A Delsarte–Yudin test of the axes through an extended cyclic code of length 5 and dimension 3 over GF(3) as a ground state of exp(−2r)/r on ℝP⁹

N = 27 undirected axes in ℝ¹⁰ act as classical particles. Two at an angle θ have the distance r = sin θ. The energy E sums exp(−2r)/r over all 351 pairs, and E₀ is its minimum. The candidate is the axes through the sequences of length 4 over GF(3) that obey the linear recurrence with characteristic polynomial z³ + 2z² + z + 2, each followed by its sum, with each symbol replaced by a vertex of an equilateral triangle centred at 0 and the whole vector normalized.

Bounds are rounded outwards (lower ones down, upper ones up). Unlike other decimals, differences from a bound (also as percentages) use its printed value.

Words that differ in w places have the inner product 1 − (3/10)w. The code is linear, and listing it gives each word's partners as 4 at w = 2, 8 at w = 3, 12 at w = 4, 2 at w = 5. For axes these inner products are squared.

Write exp(−2r)/r as f(t), with t = cos²θ. The zonal polynomials of ℝP⁹ are P₁ = (10t − 1)/9, P₂ = (56t² − 24t + 1)/33, P₃ = (1344t³ − 1120t² + 210t − 5)/429, … Decimals are calculated from unrounded values, and then rounded.
t | partners n | f | P₁ | P₂ | P₃
1/100 | 8 | 0.137388 | −1/10 | 29/1250 | −2851/406250
1/25 | 12 | 0.143822 | −1/15 | 27/6875 | 8823/2234375
4/25 | 4 | 0.174496 | 1/15 | −293/6875 | 28297/2234375
1/4 | 2 | 0.204291 | 1/6 | −1/22 | −1/286
So E/N = ½ Σ n f = 1.9658. The candidate's structure factors S_k = 1 + Σ n P_k are S₁ = 0, S₂ = 6678/6875, S₃ = 462474/446875, so it's a 1-design. Any configuration's S_k are sums of squares, and for h = Σ c_k P_k,
2E/N = 27c₀ − h(1) + Σ n (f − h) + Σ_(k≥1) c_k S_k.
A bound needs h ≤ f and c₁, c₂, … ≥ 0.

Interpolating f at its own 1/100, 1/100, 1/25, 1/25, 4/25, 4/25, 1/4, 1/4 gives Newton coefficients 0.137388, 0.207467, 0.233531, 0.239333, 0.270694, 0.304079, 0.380608, 0.478446, and h = 0.164682 + 0.349352 P₁ + 0.423051 P₂ + 0.382723 P₃ + 0.259298 P₄ + 0.123007 P₅ + 0.0362455 P₆ + 0.00499355 P₇. It proves E₀/N ≥ 1.3515, and misses the candidate by (c₂S₂ + c₃S₃ + c₄S₄ + c₅S₅ + c₆S₆ + c₇S₇)/2 ≈ 0.614.

With S₁ = 0 the 26 partners have the mean t = 17/260, so Jensen's inequality suggests a tangent nearby. At t = 1/15, f = 0.149915 and f′ = 0.235488, so the tangent is h = 0.157765 + 0.211939 P₁. The slack f − h = (t − 1/15)² f⁽²⁾(ξ)/2 is nonnegative, like every derivative of f. Hence E₀/N ≥ (27c₀ − h(1))/2 ≈ (27 × 0.157765 − 0.369704)/2, and
1.9449 ≤ E₀/N ≤ 1.9658.

These bounds differ by 0.0209, which is 12% of the 0.177 saved over random positions. Of the slack, 15.7% comes from t = 1/100, 5.4% from t = 1/25, 25.0% from t = 4/25 and 53.9% from t = 1/4. The candidate is not a ground state: numerical descent reaches a verified E/N ≤ 1.9464, which is below the candidate's E/N by 0.0194, or 93% of the gap. So 1.9449 ≤ E₀/N ≤ 1.9464.